The magnetization curve of the spin-½ XXZ J₁–J₂ chain

Each site n ∈ ℤ has a spin Sₙ of length ½ (ħ = 1), and

H = H₀ − h Sᶻ_total, with H₀ = Σₙ [SˣₙSˣₙ₊₁ + SʸₙSʸₙ₊₁ + 0.5 SᶻₙSᶻₙ₊₁ + 0.25 (SˣₙSˣₙ₊₂ + SʸₙSʸₙ₊₂) + 0.125 SᶻₙSᶻₙ₊₂].

Bound M, the ground state's Sᶻ per site, for h ≥ 0.

Bounds on energies, M and h are rounded outwards (lower ones down, upper ones up). Widths come from the printed bounds.

Let e(h) be the ground-state energy per site. At h = 0.8, the translates of

K = 0.35 (Sˣ₁Sˣ₂ + Sʸ₁Sʸ₂) + 0.3 (Sˣ₂Sˣ₃ + Sʸ₂Sʸ₃) + 0.35 (Sˣ₃Sˣ₄ + Sʸ₃Sʸ₄) − 0.09 Sᶻ₁Sᶻ₂ + 0.68 Sᶻ₂Sᶻ₃ − 0.09 Sᶻ₃Sᶻ₄ + 0.125 (Sˣ₁Sˣ₃ + Sʸ₁Sʸ₃) + 0.125 (Sˣ₂Sˣ₄ + Sʸ₂Sʸ₄) + 0.0625 Sᶻ₁Sᶻ₃ + 0.0625 Sᶻ₂Sᶻ₄ − 0.03 Sᶻ₁ − 0.37 Sᶻ₂ − 0.37 Sᶻ₃ − 0.03 Sᶻ₄

add up to H. The sectors of K begin at 0.55625 for total Sᶻ = −2 (1 state), −0.305 for −1 (4), −0.412004 for 0 (6), −0.410 for 1 (4) and −0.24375 for 2 (1). So e(0.8) ≥ −0.413.

Below, L ≤ e comes in the same way from clusters of up to eleven spins, with optimized weights. These are separate certificates, which are not printed, and L(0.8) = −0.3992 improves on the bound from K. A matrix-product state with ⟨H₀⟩ ≤ ε and magnetization m (both rounded safely) gives e ≤ U = ε − hm, rounded up. Reversing all spins shows that M ≥ 0 for h > 0. A ground state at h is a trial state at h′, so (h′ − h)M ≤ U(h) − L(h′), and the best h′ on each side gives the last column. A cluster certificate proves M = 0.5 for h > 1.376.

h | ε | m | U | L | proved M
0 | −0.3353 | 0 | −0.3353 | −0.3389 | within ±0.039
0.2 | −0.3316 | 0.0373 | −0.339 | −0.3431 | 0.0005 to 0.074
0.4 | −0.3202 | 0.0752 | −0.3502 | −0.3538 | 0.035 to 0.112
0.6 | −0.3007 | 0.114 | −0.3691 | −0.3726 | 0.076 to 0.151
0.8 | −0.2721 | 0.1549 | −0.396 | −0.3992 | 0.117 to 0.190
1 | −0.2308 | 0.2006 | −0.4314 | −0.434 | 0.161 to 0.237
1.2 | −0.1651 | 0.26 | −0.4771 | −0.4788 | 0.21 to 0.34
1.4 | 0.15625 | 0.5 | −0.54375 | −0.54375 | 0.5

The trial magnetization rises at every step of this grid until it saturates.

At h = 0.6, the rows 0.4 and 0.8 give (−0.3538 + 0.3691)/0.2 ≤ M ≤ (−0.3691 + 0.3992)/0.2. That interval depends on the cluster as follows. The row S₁…S₄ beats the −0.413 of K on the same cluster, because K has simple weights in place of the optimal ones.

cluster | L(0.4) | L(0.8) | M(0.6) | width, as a part of saturation | time
S₁S₂S₃ | −0.383 | −0.436 | 0 to 0.34 | 68% | 0.06 s
S₁…S₄ | −0.373 | −0.411 | 0 to 0.21 | 42% | 0.07 s
S₁…S₅ | −0.368 | −0.41 | 0.005 to 0.21 | 41% | 0.1 s
S₁…S₆ | −0.361 | −0.407 | 0.04 to 0.19 | 30% | 0.2 s
S₁…S₇ | −0.3602 | −0.4025 | 0.04 to 0.17 | 26% | 0.3 s
S₁…S₈ | −0.3564 | −0.4018 | 0.06 to 0.17 | 22% | 2 s
S₁…S₉ | −0.3558 | −0.4009 | 0.066 to 0.159 | 19% | 3 s
S₁…S₁₀ | −0.3546 | −0.3995 | 0.072 to 0.152 | 16% | 9 s
up to 11 spins | −0.3538 | −0.3992 | 0.076 to 0.151 | 15% | 23 s

The rounded table can't prove an exactly flat plateau, but it limits how wide one can be. A state of magnetization M has ⟨H₀⟩ ≥ L + hM for every row of the first table. To be a ground state it must lie at or below every trial energy, which is possible only between the fields listed here for chosen values of M.

M | ⟨H₀⟩ ≥ | lowest h | highest h
0 | −0.3389 | 0 | (−0.3316 + 0.3389)/0.0373 ≤ 0.20
1/6 | −0.26587 | (−0.26587 + 0.3007)/(1/6 − 0.114) ≥ 0.66 | (−0.2308 + 0.26587)/(0.2006 − 1/6) ≤ 1.04
1/4 | −0.1788 | (−0.1788 + 0.2308)/(0.25 − 0.2006) ≥ 1.05 | (0.15625 + 0.1788)/(0.5 − 0.25) ≤ 1.35